The zero-point energy of springs on an infinite decorated chain of three sites per cell

Each site has a position x and a momentum p = −i∂/∂x. H is the sum of h over all shifts of the site numbers by multiples of 3. Enclose the ground-state energy per cell, e₀, for
  (a) 2h = p₁² + p₂² + p₃² + 2x₁² + 2x₂² + 3x₃² + 2(x₁ − x₂)² + 2(x₁ − x₃)² + 2(x₂ − x₃)² + (x₂ − x₆)² + 2(x₃ − x₆)²
  (b) 2h = p₁² + p₂² + p₃² + 3x₁² + 2x₂² + 2x₃² + (x₁ − x₂)² + (x₁ − x₃)² + 2(x₂ − x₃)² + (x₂ − x₆)² + (x₃ − x₆)²
  (c) 2h = p₁² + p₂² + p₃² + x₁² + x₂² + x₃² + 2(x₁ − x₂)² + 2(x₁ − x₃)² + 2(x₂ − x₃)² + 2(x₂ − x₆)² + 2(x₃ − x₆)²

Bounds are rounded outwards (lower ones down, upper ones up), and the rounded matrix W has its diagonal lowered where the proof needs it. Percentages come from the rounded numbers as printed.

(a) The potential is xᵀKx/2, with K = {K₁₁ = 6, K₁₂ = −2, K₁₃ = −2, K₂₂ = 7, K₂₃ = −2, K₂₆ = −1, K₃₃ = 12, K₃₆ = −2}, symmetric and periodic, with traces taken per cell. Dropping the springs gives e₀ ≥ √2 + √3/2 ≥ 2.2802, and a product of Gaussians gives e₀ ≤ ½Σ√Kᵢᵢ = √3 + √6/2 + √7/2 ≤ 4.2797. The exact answer is ½ tr √K, so let W be a rounded, symmetric √K. With A = ∇ + Wx and R = K − W², 2H = A†·A + ΣWᵢᵢ + xᵀRx. If R is diagonally dominant then R ⪰ 0, and ½ tr W is a lower bound. The energy of the state exp(−xᵀWx/2) exceeds that by ¼ tr(RW⁻¹), which is at most (tr R)/(4w) if W ⪰ w > 0.

Take W = {W₁₁ = 2.2, W₁₂ = −0.4, W₁₃ = −0.4, W₂₂ = 2.4, W₂₃ = −0.4, W₂₆ = −0.2, W₃₃ = 3.2, W₃₆ = −0.3}.
Then R = {R₁₁ = 0.84, R₁₂ = −0.32, R₁₆ = −0.2, R₂₂ = 0.88, R₂₃ = 0.02, R₂₄ = −0.08, R₂₅ = −0.08, R₂₉ = −0.06, R₃₃ = 1.22, R₃₄ = −0.12, R₃₅ = −0.12, R₃₆ = −0.16, R₃₉ = −0.09}, whose diagonal dominates by 0.12, 0.12, 0.2. So e₀ ≥ 3.9. Gershgorin's discs give w = 1.4, and e₀ ≤ 3.9 + 2.94/(4·1.4) = 4.425, which does not improve on the earlier upper bound.

Take W = {W₁₁ = 2.25, W₁₂ = −0.45, W₁₃ = −0.4, W₁₆ = −0.05, W₂₂ = 2.45, W₂₃ = −0.4, W₂₆ = −0.2, W₃₃ = 3.2, W₃₆ = −0.3}.
Then R = {R₁₁ = 0.5725, R₁₂ = −0.055, R₁₃ = −0.015, R₁₄ = −0.02, R₁₅ = −0.02, R₁₆ = 0.0625, R₁₉ = −0.015, R₂₂ = 0.595, R₂₃ = 0.02, R₂₄ = −0.08, R₂₅ = −0.08, R₂₆ = −0.0125, R₂₉ = −0.06, R₃₃ = 1.2175, R₃₄ = −0.12, R₃₅ = −0.12, R₃₆ = −0.18, R₃₉ = −0.09}, whose diagonal dominates by 0.165, 0.0675, 0.2525. So e₀ ≥ 3.95. Gershgorin's discs give w = 1.35, and e₀ ≤ 3.95 + 2.385/(4·1.35) = 527/120 ≤ 4.3917, which does not improve on the earlier upper bound.

Hence 3.95 ≤ e₀ ≤ 4.2797, a gap of 16% of the upper bound on what the springs add (4.2797 − 2.2802 = 1.9995). Numerically (uncertified) e₀ ≈ 4.1718, so the lower bound has 67% of the slack.

(b) Now K = {K₁₁ = 5, K₁₂ = −1, K₁₃ = −1, K₂₂ = 6, K₂₃ = −2, K₂₆ = −1, K₃₃ = 8, K₃₆ = −1}. Without springs, e₀ ≥ √2 + √3/2 ≥ 2.2802, and a product of Gaussians gives e₀ ≤ ½Σ√Kᵢᵢ = √2 + √5/2 + √6/2 ≤ 3.7570.

Take W = {W₁₁ = 2, W₁₂ = −0.2, W₁₃ = −0.2, W₂₂ = 2.2, W₂₃ = −0.4, W₂₆ = −0.2, W₃₃ = 2.6, W₃₆ = −0.2}.
Then R = {R₁₁ = 0.92, R₁₂ = −0.24, R₁₃ = −0.16, R₁₆ = −0.08, R₂₂ = 0.92, R₂₃ = −0.16, R₂₄ = −0.04, R₂₅ = −0.08, R₂₆ = −0.12, R₂₉ = −0.04, R₃₃ = 0.92, R₃₄ = −0.04, R₃₅ = −0.08, R₃₆ = −0.04, R₃₉ = −0.04}, whose diagonal dominates by 0.36, 0.08, 0.08. So e₀ ≥ 3.4. Gershgorin's discs give w = 1.4, and e₀ ≤ 3.4 + 2.76/(4·1.4) = 109/28 ≤ 3.8929, which does not improve on the earlier upper bound.

Take W = {W₁₁ = 2.1, W₁₂ = −0.25, W₁₃ = −0.2, W₂₂ = 2.25, W₂₃ = −0.4, W₂₆ = −0.2, W₃₃ = 2.6, W₃₆ = −0.2}.
Then R = {R₁₁ = 0.4875, R₁₂ = 0.0075, R₁₃ = −0.16, R₁₆ = −0.09, R₂₂ = 0.675, R₂₃ = −0.15, R₂₄ = −0.04, R₂₅ = −0.08, R₂₆ = −0.11, R₂₉ = −0.04, R₃₃ = 0.92, R₃₄ = −0.04, R₃₅ = −0.08, R₃₆ = −0.04, R₃₉ = −0.04}, whose diagonal dominates by 0.15, 0.0875, 0.09. So e₀ ≥ 3.475. Gershgorin's discs give w = 1.4, and e₀ ≤ 3.475 + 2.0825/(4·1.4) = 1231/320 ≤ 3.8469, which does not improve on the earlier upper bound.

Hence 3.475 ≤ e₀ ≤ 3.7570, a gap of 19% of the upper bound on what the springs add (3.757 − 2.2802 = 1.4768). Numerically e₀ ≈ 3.6866, so the lower bound has 75% of the slack.

(c) Now K = {K₁₁ = 5, K₁₂ = −2, K₁₃ = −2, K₂₂ = 7, K₂₃ = −2, K₂₆ = −2, K₃₃ = 11, K₃₆ = −2}. Without springs, e₀ ≥ 3/2 = 1.5, and a product of Gaussians gives e₀ ≤ ½Σ√Kᵢᵢ = √5/2 + √7/2 + √11/2 ≤ 4.0993.

Keeping only the diagonal and the bonds, take W = {W₁₁ = 1.8, W₁₂ = −0.5, W₁₃ = −0.4, W₂₂ = 2.2, W₂₃ = −0.4, W₂₆ = −0.4, W₃₃ = 2.8, W₃₆ = −0.4}.
Then R = {R₁₁ = 1.35, R₁₂ = −0.16, R₁₃ = −0.36, R₁₆ = −0.36, R₂₂ = 1.59, R₂₃ = −0.36, R₂₄ = −0.16, R₂₅ = −0.16, R₂₆ = −0.16, R₂₉ = −0.16, R₃₃ = 2.36, R₃₄ = −0.16, R₃₅ = −0.16, R₃₆ = 0.08, R₃₉ = −0.16}, whose diagonal dominates by 0.15, 0.11, 0.16. So e₀ ≥ 3.4. Gershgorin's discs give w = 0.8, and e₀ ≤ 3.4 + 5.3/(4·0.8) = 809/160 ≤ 5.0563, which does not improve on the earlier upper bound.

Keeping only the entries with |i − j| ≤ 6, take W = {W₁₁ = 2.04, W₁₂ = −0.48, W₁₃ = −0.42, W₁₄ = −0.02, W₁₅ = −0.02, W₁₆ = −0.06, W₂₂ = 2.4, W₂₃ = −0.42, W₂₄ = −0.04, W₂₅ = −0.04, W₂₆ = −0.38, W₃₃ = 3.08, W₃₄ = −0.04, W₃₅ = −0.04, W₃₆ = −0.36, W₃₉ = −0.02}.
Then R = {R₁₁ = 0.4236, R₁₂ = −0.0732, R₁₃ = −0.1052, R₁₄ = 0.0108, R₁₅ = 0.018, R₁₆ = −0.044, R₁₇ = −0.0036, R₁₈ = −0.0036, R₁₉ = −0.0388, R₁,₁₂ = −0.0012, R₂₂ = 0.682, R₂₃ = −0.0708, R₂₄ = −0.0276, R₂₅ = −0.0132, R₂₆ = −0.132, R₂₇ = −0.0176, R₂₈ = −0.0176, R₂₉ = −0.1628, R₂,₁₂ = −0.0076, R₃₃ = 0.7496, R₃₄ = 0.008, R₃₅ = 0.016, R₃₆ = −0.0152, R₃₇ = −0.0252, R₃₈ = −0.0252, R₃₉ = −0.024, R₃,₁₀ = −0.0008, R₃,₁₁ = −0.0008, R₃,₁₂ = −0.0144, R₃,₁₅ = −0.0004}, whose diagonal dominates by 0.0316, 0.0652, 0.0032. So e₀ ≥ 3.76. Gershgorin's discs give w = 0.94, and e₀ ≤ 3.76 + 1.8552/(4·0.94) ≤ 4.2535, which does not improve on the earlier upper bound.

Hence 3.76 ≤ e₀ ≤ 4.0993, a gap of 13% of the upper bound on what the springs add (4.0993 − 1.5 = 2.5993). Numerically e₀ ≈ 3.9415, so the lower bound has 53% of the slack.